Charge transfer with three strictly correlated electrons on 7 sites of a body-centred cubic lattice

A finite lattice model has three electrons, at most one per site. With coordinates in units of 1/√3, the sites are A (3,1,0), B (1,3,0), C (4,0,1), D (0,2,1), E (2,2,1), F (1,1,2), G (2,0,3). The softened Coulomb pair energy 200/√(r² + 2) is rounded to w = 115, 110, 93, 84, 82, 69, 68 at squared distances r² = 1, 4/3, 8/3, 11/3, 4, 19/3, 20/3. For 0 ≤ x ≤ 0.8 the mean occupations are ρ = A 0.8 − x, B 0.1 + x, C 0.4, D 0.6, E x, F 0.9 − x, G 0.2. A plan is a mixture of configurations (lists of occupied sites) with these means, and V(x) is the least mean repulsion of any plan.

The pair energies are
   B   C   D   E   F   G
A 93 115  84 115  93  84
B     69 115 115  93  69
C         68  93  84  93
D            110 115  82
E                115  93
F                    115

Lower bounds. For a potential u on the sites, let c be the least of repulsion minus summed u over the 35 configurations. Averaging over a plan gives V(x) ≥ c + Σ u_i ρ_i(x), a line of slope u_B + u_E − u_A − u_F. Each u below is optimal at the stated x, and a configuration that attains c is in brackets.
1. At x = 0, u = (46, 0, 21, 21, 46, 63, 21) has c = 292 − 130 = 162 (ACF) and Σuρ = 118.7 − 63x, so V ≥ 280.7 − 63x.
2. At x = 0.8, u = (38, 69, 0, 63, 88, 46, 0) has c = 309 − 189 = 120 (ADE) and Σuρ = 116.5 + 73x, so V ≥ 236.5 + 73x.
3. Lines 1 and 2 cross at x ≈ 0.33, where u = (33, 49, 0, 62, 68, 56, 14) has c = 279 − 138 = 141 (ABF) and Σuρ = 121.7 + 28x, so V ≥ 262.7 + 28x.
4. Lines 1 and 3 cross at x ≈ 0.20, where u = (48, 6, 17, 21, 52, 42, 0) has c = 267 − 86 = 181 (ACD) and Σuρ = 96.2 − 32x, so V ≥ 277.2 − 32x.
5. Lines 2 and 3 cross at x ≈ 0.58, where u = (38, 63, 0, 71, 82, 60, 14) has c = 279 − 161 = 118 (ABF) and Σuρ = 136.1 + 47x, so V ≥ 254.1 + 47x.
6. Lines 1 and 4 cross at x ≈ 0.11, where u = (48, 2, 17, 17, 48, 42, 0) has c = 267 − 82 = 185 (ACD) and Σuρ = 93.4 − 40x, so V ≥ 278.4 − 40x.
7. Lines 3 and 4 cross at x ≈ 0.24, where u = (33, 24, 0, 37, 68, 56, 14) has c = 279 − 113 = 166 (ABF) and Σuρ = 104.2 + 3x, so V ≥ 270.2 + 3x.
8. Lines 3 and 5 cross at x ≈ 0.45, where u = (33, 58, 0, 71, 77, 65, 14) has c = 279 − 156 = 123 (ABF) and Σuρ = 136.1 + 37x, so V ≥ 259.1 + 37x.
9. Lines 2 and 5 cross at x ≈ 0.68, where u = (38, 69, 0, 77, 88, 60, 14) has c = 309 − 203 = 106 (ADE) and Σuρ = 140.3 + 59x, so V ≥ 246.3 + 59x.

Upper bounds. At both ends, and wherever the highest line changes, a plan attains it:
x = 0: 0.4 ADF + 0.2 ACF + 0.1 ADG + 0.1 AFG + 0.1 BCF + 0.1 CDF costs 0.4·292 + 0.2·292 + 0.1·250 + 0.1·292 + 0.1·246 + 0.1·267 = 280.7.
Lines 1 and 6, x = 2.3/23 = 0.1: 0.4 ADF + 0.2 ADG + 0.2 BCF + 0.1 ACF + 0.1 CEF costs 0.4·292 + 0.2·250 + 0.2·246 + 0.1·292 + 0.1·292 = 274.4.
Lines 6 and 4, x = 1.2/8 = 0.15: 0.35 ADF + 0.25 BCF + 0.2 ADG + 0.1 CEF + 0.05 ACD + 0.05 AEF costs 0.35·292 + 0.25·246 + 0.2·250 + 0.1·292 + 0.05·267 + 0.05·323 = 272.4.
Lines 4 and 7, x = 7/35 = 0.2: 0.3 ADF + 0.3 BCF + 0.2 ADG + 0.1 AEF + 0.1 CDE costs 0.3·292 + 0.3·246 + 0.2·250 + 0.1·323 + 0.1·271 = 270.8.
Lines 7 and 3, x = 7.5/25 = 0.3: 0.2 ABF + 0.2 ADF + 0.2 BCF + 0.2 CDE + 0.1 ADG + 0.1 DEG costs 0.2·279 + 0.2·292 + 0.2·246 + 0.2·271 + 0.1·250 + 0.1·285 = 271.1.
Lines 3 and 8, x = 3.6/9 = 0.4: 0.3 ABF + 0.3 CDE + 0.1 ADF + 0.1 BCF + 0.1 BDG + 0.1 DEG costs 0.3·279 + 0.3·271 + 0.1·292 + 0.1·246 + 0.1·266 + 0.1·285 = 273.9.
Lines 8 and 5, x = 5/10 = 0.5: 0.4 CDE + 0.3 ABF + 0.2 BDG + 0.1 BEF costs 0.4·271 + 0.3·279 + 0.2·266 + 0.1·323 = 277.6.
Lines 5 and 9, x = 7.8/12 = 0.65: 0.3 BCD + 0.25 BEF + 0.15 ADE + 0.15 BEG + 0.1 CDE + 0.05 BDG costs 0.3·252 + 0.25·323 + 0.15·309 + 0.15·277 + 0.1·271 + 0.05·266 = 284.65.
Lines 9 and 2, x = 9.8/14 = 0.7: 0.3 BCD + 0.2 BEF + 0.2 BEG + 0.1 ADE + 0.1 BDE + 0.1 CDE costs 0.3·252 + 0.2·323 + 0.2·277 + 0.1·309 + 0.1·340 + 0.1·271 = 287.6.
x = 0.8: 0.3 BDE + 0.2 BCD + 0.2 BEG + 0.1 BCE + 0.1 BEF + 0.1 CDE costs 0.3·340 + 0.2·252 + 0.2·277 + 0.1·277 + 0.1·323 + 0.1·271 = 294.9.
Mixing neighbouring plans attains it in between, so V is exact throughout. Its greatest sag below its end-to-end chord is 14.93, and relative to that the largest gap was 78% with 2 lines, 18% with 3, 16% with 4, 9.8% with 5 or 6, 3.2% with 7 and 2.2% with 8.

At a kink two potentials are optimal, so their difference stops a combination of counts n from fluctuating:
x | slope | in every optimal plan
0.1 | −63 → −40 | 23n(FG) + 6n(CD) = 29
0.15 | −40 → −32 | n(BDE) = 1
0.2 | −32 → 3 | 4n(B) + 2n(DE) − 29n(A) − 31n(C) = −27, and also n(AC) = 1
0.3 | 3 → 28 | n(BD) = 1
0.4 | 28 → 37 | n(ACG) = 1
0.5 | 37 → 47 | n(ABE) − n(F) = 1
0.65 | 47 → 59 | n(BDE) = 2
0.7 | 59 → 73 | n(DFG) = 1
For any bias b between −32 and 3, V(x) − bx is least at x = 0.2.